Is the ground state in a magnetic field rotationally symmetric?

(a) A particle in the plane has H = −∇² − BL + B²r²/4 + v, with L its angular momentum, B = 3 and v = r⁴/4 + 2/r. Let E(m) be its lowest energy with L = m. Without a field the ground state has m = 0. Prove or refute that it still has.
(b) As in (a), with v = r⁴/2 + 2/r.
(c) As in (a), with v = r⁴ + 2/r.

Bounds are rounded outwards (lower ones down, upper ones up). Differences and percentages come from the rounded numbers as printed.

(a) For ψ = rᵐe^(imθ)f(r) with m ≥ 0, f is a radial function in 2m + 2 dimensions with V = v + B²r²/4 − mB, and E(−m) = E(m) + 2mB.

For m = 1, V = r⁴/4 + 9r²/4 − 3 + 2/r. The state f = e^(−a²r²/2) has ⟨rⁿ⁺²⟩/⟨rⁿ⟩ = (n + 4)/(2a²) and ⟨r⟩ = 3√π/(4a), and kinetic energy 2a². So ⟨H⟩ = 2a² + 3/(2a⁴) + 9/(2a²) − 3 + √π·a, which has a minimum near a = 1.24, and a = 5/4 gives E(1) ≤ 25/8 + 384/625 + 72/25 − 3 + 5√π/4 < 5.84.

For m = 0, V = r⁴/4 + 9r²/4 + 2/r. For real W(r), integrating ‖ψ′ + Wψ‖² by parts gives H = A†A + U, with A = d/dr + W and U = V + div W − W², where div W = W′ + W/r (it is enough to treat ψ that vanish near r = 0). As A†A ≥ 0, E(0) ≥ inf U, and a number lies under U if the difference can be written with no negative term. With W = br + a, U = r⁴/4 + (9/4 − b²)r² − 2abr + 2b − a² + (a + 2)/r, and inf U is largest near a = −1.21 and b = 2.25. For W = 35r/16 − 9/8,
  div W = 35/8 − 9/(8r) and W² = 1225r²/256 − 315r/64 + 81/64
  U = r⁴/4 − 649r²/256 + 315r/64 + 199/64 + 7/(8r)
  r(U − 79/12) = r⁵/4 − 649r³/256 + 315r²/64 − 667r/192 + 7/8 = (r − 4/3)²[(r − 2/3)²(r/4 + 1) + 59r/9216 + 55/1152] + 43r³/3072 + r²/432 ≥ 0
so E(0) ≥ 79/12 > 6.58.

So the claim is false. Uncertified, the levels for m = 0 to 3 are 6.795, 5.774, 5.810 and 6.202. The proved E(0) − E(1) ≥ 6.58 − 5.84 = 0.74 is 72% of the numerical difference.

(b) For m = 1, V = r⁴/2 + 9r²/4 − 3 + 2/r. The state f = e^(−a²r²/2) has ⟨rⁿ⁺²⟩/⟨rⁿ⟩ = (n + 4)/(2a²) and ⟨r⟩ = 3√π/(4a), and kinetic energy 2a². So ⟨H⟩ = 2a² + 3/a⁴ + 9/(2a²) − 3 + √π·a, which has a minimum near a = 1.31, and a = 4/3 gives E(1) ≤ 32/9 + 243/256 + 81/32 − 3 + 4√π/3 < 6.40.

For m = 0, V = r⁴/2 + 9r²/4 + 2/r. With W = br + a, U = r⁴/2 + (9/4 − b²)r² − 2abr + 2b − a² + (a + 2)/r, and inf U is largest near a = −1.31 and b = 2.51. For W = 5r/2 − 4/3,
  div W = 5 − 4/(3r) and W² = 25r²/4 − 20r/3 + 16/9
  U = r⁴/2 − 4r² + 20r/3 + 29/9 + 2/(3r)
  r(U − 62/9) = r⁵/2 − 4r³ + 20r²/3 − 11r/3 + 2/3 = (r − 4/3)²[(r − 1/2)²(r/2 + 11/10) + (441/640)(r − 8/21)²] + 17r⁴/384 + 7r³/144 ≥ 0
so E(0) ≥ 62/9 > 6.88.

So the claim is false. Uncertified, the levels for m = 0 to 3 are 7.118, 6.314, 6.695 and 7.511. The proved E(0) − E(1) ≥ 6.88 − 6.4 = 0.48 is 60% of the numerical difference.

(c) For m = 1, V = r⁴ + 9r²/4 − 3 + 2/r. The state f = e^(−a²r²/2) has ⟨rⁿ⁺²⟩/⟨rⁿ⟩ = (n + 4)/(2a²) and ⟨r⟩ = 3√π/(4a), and kinetic energy 2a². So ⟨H⟩ = 2a² + 6/a⁴ + 9/(2a²) − 3 + √π·a, which has a minimum near a = 1.41, and a = 7/5 gives E(1) ≤ 98/25 + 3750/2401 + 225/98 − 3 + 7√π/5 < 7.26.

For m = 0, V = r⁴ + 9r²/4 + 2/r. With W = br + a, U = r⁴ + (9/4 − b²)r² − 2abr + 2b − a² + (a + 2)/r, and inf U is largest near a = −1.42 and b = 2.86. For W = 14r/5 − 7/5,
  div W = 28/5 − 7/(5r) and W² = 196r²/25 − 196r/25 + 49/25
  U = r⁴ − 559r²/100 + 196r/25 + 91/25 + 3/(5r)
  r(U − 37/5) = r⁵ − 559r³/100 + 196r²/25 − 94r/25 + 3/5 = (r − 2/5)²[r(r − 1)² + (14/5)(r − 11/10)² + r/20 + 37/500] + (81/500)(r − 8/15)² ≥ 0
so E(0) ≥ 37/5 = 7.4.

So the claim is false. Uncertified, the levels for m = 0 to 3 are 7.620, 7.148, 8.040 and 9.467. The proved E(0) − E(1) ≥ 7.4 − 7.26 = 0.14 is 30% of the numerical difference.